Bounds on the spin states of a ligand-centred triangle of three spin-1/2 ions, with a hole

The cluster has five orbitals and six electrons, with model parameters in eV:
- ions A, B and C: orbital d₁ at ε = 1; U = 3
- ligand L: orbitals x and y at ε = 0; no interaction
Each atom has Σ εᵢnᵢ + U Σ nᵢ↑nᵢ↓. The hopping −t Σσ (c†ᵢσ cⱼσ + h.c.) has t = 1 for A(d₁)–L(x); t = −0.5 for B(d₁)–L(x) and C(d₁)–L(x); t = 0.87 for B(d₁)–L(y); t = −0.87 for C(d₁)–L(y).

E(S) is this finite model's lowest energy with total spin S, measured from 2 eV, the rounded minimum without hopping. Which spin is lowest, and how much of the Hilbert space does a proof need?

Bounds are rounded outwards (lower ones down, upper ones up, after a tiny safety margin that can shift even round values). Differences and percentages come from the printed numbers.

Write n(s) for an atom with n electrons and spin s. The atomic multiplets used below are
- A, B and C: 0(0) at 0; 1(1/2) at 1; 2(0) at 5
- L: 0 for any filling

Sort the states of spin S into classes by the multiplet on each atom, merging classes that differ by a symmetry of the bond pattern. If a state's parts have lengths xₖ, then ⟨H⟩ ≥ Σ fₖxₖ² − 2Σ τₖₗxₖxₗ, where fₖ is class k's atomic energy and τₖₗ, for l < k, is the norm of the hopping between two classes. So this comparison matrix's lowest eigenvalue bounds E(S) from below. The matrix has nine classes for S = 0 and seven classes for S = 1.

class | A B C L | f | τ to earlier rows, S = 0 | τ to earlier rows, S = 1 | x² at the bound, S = 0 | true weight
1 | 1(1/2) 1(1/2) 0(0) 4(0) | 0 | – | – | 0.461 | 0.491
2 | 1(1/2) 1(1/2) 1(1/2) 3(1/2) | 1 | 1.74 to 1 | 1.59 to 1 | 0.329 | 0.352
3 | 2(0) 0(0) 0(0) 4(0) | 3 | – | no such state | 0.015 | 0.005
4 | 2(0) 1(1/2) 0(0) 3(1/2) | 4 | 1.42 to 1, 2.01 to 3 | 1.42 to 1 | 0.100 | 0.072
5 | 2(0) 1(1/2) 1(1/2) 2(0) | 5 | 1.74 to 2, 1.23 to 4 | 1.77 to 2, 1.23 to 4 | 0.045 | 0.036
6 | 2(0) 1(1/2) 1(1/2) 2(1) | 5 | 1.23 to 2, 1.74 to 4 | 1.23 to 2, 1.42 to 4 | 0.040 | 0.036
7 | 2(0) 2(0) 0(0) 2(0) | 8 | 1.74 to 4 | no such state | 0.004 | 0.003
8 | 2(0) 2(0) 0(0) 2(1) | 8 | no such state | 1.42 to 4 | – | –
9 | 2(0) 2(0) 1(1/2) 1(1/2) | 9 | 1.58 to 5, 2.13 to 6, 1.42 to 7 | 1.50 to 5, 1.74 to 6, 1.00 to 8 | 0.006 | 0.005
10 | 2(0) 2(0) 2(0) 0(0) | 13 | 2.46 to 9 | no such state | 0.0002 | 0.0001

With their entries unrounded, the matrices' lowest eigenvalues are at least −2.126 and −1.883. Next, keep all states below a cut in f. Alone they give an upper bound. Keeping their coupling to the rest, whose own block is replaced by floors from its comparison matrix, gives a lower bound. For S = 0 the cuts keep 3, 7, 34 and 49 of 50 states. The last row is a verified diagonalization, and the others took 0.08 s in all.

method | E(0) | E(1)
classes by charge alone | ≥ −2.112 | ≥ −1.791
classes by multiplet | ≥ −2.126 | ≥ −1.883
cut at 1 eV | [−2.126, 0.001] | [−1.883, 0.001]
cut at 3 eV | [−2.126, −1.306] | [−1.883, −1.164]
cut at 6 eV | [−2.004, −1.930] | [−1.744, −1.712]
cut at 10 eV | [−1.999, −1.996] | [−1.742, −1.741]
all states | [−1.9990, −1.9989] | [−1.7419, −1.7418]

For S = 0 the multiplet bound misses the last row's upper end by 0.1271 eV, or 6.4% of |E(0)|, which measures the gain from hopping. Making the true state's couplings between classes all negative changes nothing, so the slack comes from its parts not attaining the norms and floors. Finer classes needn't help: for S = 0 and 1, splitting the charge classes by multiplet lowers the bound. The ground state is a singlet, as the same diagonalization puts the spins not shown at or above 0.65 eV, and the triplet is 257.0 to 257.2 meV higher. Given its upper bound, the rows down to classes by charge alone already exclude the other spin shown.

With every hopping scaled, the bound by multiplet and a numerical eigenvector give these brackets.

factor | E(0) | E(1) | width/|E(0)|
0.25 | [−0.1993, −0.1977] | [−0.1745, −0.1722] | 0.81%
0.5 | [−0.679, −0.662] | [−0.605, −0.582] | 2.6%
1.5 | [−4.023, −3.707] | [−3.499, −3.146] | 8.5%
2 | [−6.181, −5.671] | [−5.306, −4.692] | 9.0%